19 + 10 unequal charges on the sphere S³ with the Riesz repulsion 1/r²

29 classical particles lie on the unit sphere in ℝ⁴: 19 of kind A with charge q = 1 and 10 of kind B with charge q = 2. A pair at chord distance r has the energy qq′ times 1/r². Enclose the lowest total energy E₀.

Bounds are rounded outwards (lower ones down, upper ones up). Unless stated otherwise, gaps come from the printed bounds.

With t = x·y = 1 − r²/2, two unit charges have f(t) = 1/(2 − 2t). The zonal polynomials of S³ are P₁ = t, P₂ = (4t² − 1)/3, P₃ = 2t³ − t, P₄ = (16t⁴ − 12t² + 1)/5, … By the addition theorem, Σ_ij z_i z_j P_k(t_ij) ≥ 0 for any weights z.

First take z = q. Then any h = Σ c_k P_k ≤ f with c₁, c₂, … ≥ 0 gives E₀ ≥ [1521c₀ − 59h(1)]/2, as Σq = 39 and Σq² = 59. That is the Delsarte–Yudin problem for M = 1521/59 ≈ 25.78 equal particles. If their low multipoles vanished, a particle's partners would have Σ t^j = M⟨t^j⟩ − 1, with the uniform average ⟨t^j⟩, that is −1, 5.4449, −1, 2.2225, −1, 1.014, … The best h of degree m touches f at the nodes t of their Gauss or Radau rule, with weights w, and proves 29.5 Σ w f. The table uses the unrounded t and w.
m | t (w) | f(t) | lower bound
1 | −0.040 (24.78) | 0.4806 | 351.3
2 | −1 (4.74), 0.187 (20.03) | 0.2500, 0.6149 | 398.4
3 | −0.540 (11.55), 0.396 (13.23) | 0.3246, 0.8277 | 433.6
4 | −1 (1.51), −0.358 (12.54), 0.466 (10.72) | 0.2500, 0.3683, 0.9363 | 443.65
5 | −0.791 (4.14), −0.216 (11.21), 0.497 (9.43) | 0.2792, 0.4113, 0.9950 | 446.90

A single h touches f at the same t for all pairs, whatever their charges. Instead give pairs of the kinds a and b their own h_ab = c_ab + Σ G_k[a, b] P_k ≤ f. If the matrices G_k are positive semidefinite, each multipole term T_k = ½ Σ_ij q_i q_j G_k[a_i, a_j] P_k(t_ij) is nonnegative, and E is a constant plus Σ_pairs qq′(f − h_ab) + Σ T_k. A certificate of degree 4, checked in interval arithmetic, is
h_AA = 0.70479 + 0.9437 P₁ + 0.8107 P₂ + 0.5429 P₃ + 0.2211 P₄
h_AB = 0.69413 + 0.88 P₁ + 0.7107 P₂ + 0.4231 P₃ + 0.1482 P₄
h_BB = 0.67997 + 0.8206 P₁ + 0.6231 P₂ + 0.3319 P₃ + 0.0994 P₄
The G_k pass an exact positivity test, with determinants 2.2×10⁻⁷, 5.3×10⁻⁵, 0.0012, 1.4×10⁻⁵. The constant is qq′c_ab for each pair, less ½q² Σ_k G_k[a, a] for each particle:
E₀ ≥ 171 × 0.70479 + 380 × 0.69413 + 180 × 0.67997 − 9.5 × 2.5184 − 20 × 1.875 = 445.25829.

Semidefinite programs give the best certificates. The middle columns are the dual optimum's nearest shell with at least 0.05 partners, as t (partners), and are uncertified.
degree | A around A | A around B | B around B | lower bound | seconds
1 | −0.014 (18) | −0.04 (19) | −0.067 (9) | 351.4 | 0.08
2 | 0.228 (15.03) | 0.187 (14.77) | 0.145 (7.66) | 398.7 | 0.1
4 | 0.548 (7.12) | 0.465 (8.32) | 0.375 (4.32) | 445.28 | 0.2
5 | 0.606 (5.67) | 0.498 (7.14) | 0.385 (4.32) | 449.68 | 0.2
6 | 0.602 (5.38) | 0.506 (7.35) | 0.388 (3.96) | 449.92 | 0.3
10 | 0.604 (5.63) | 0.506 (6.88) | 0.399 (4.14) | 450.07 | 0.5
18 | 0.604 (5.63) | 0.506 (6.88) | 0.399 (4.14) | 450.07 | 0.9

The best of 800 numerical descents has its nearest pairs in these ranges (up to four in a row).
pairs | t (partners) | energy of all such pairs
A around A | 0.65 to 0.45 (4.63), 0.38 (0.11), 0.26 (0.11), 0.1 to −0.56 (10.84) | 107.563
A around B | 0.58 to 0.37 (8), 0.01 to −0.91 (11) | 249.009
B around B | 0.46 to 0.17 (3.6), −0.02 (0.2), −0.25 to −0.44 (4), −0.74 to −0.83 (1.2) | 94.594
So 450.07 ≤ E₀ ≤ 451.17. Relative to the correlation energy (the 279.8 saved over random positions), the gap is 1.5% with a single h of degree 5, and with matrices 36% at degree 1, 19% at 2, 2.1% at 4, 0.53% at 5, 0.45% at 6, 0.39% at 10 and 0.39% at 18.

From unrounded values, the last gap comes from f − h on AB pairs (24%), f − h on AA pairs (16%), T₆ (12%), T₄ (12%) and other terms, each no larger (36% in all). In the degree-18 certificate, the top eigenvectors of G₁, G₂, …, times the charges, weight a B 1.82, 1.67, 1.46, 1.19, 0.79, −0.02 times as much as an A, against the charge ratio 2.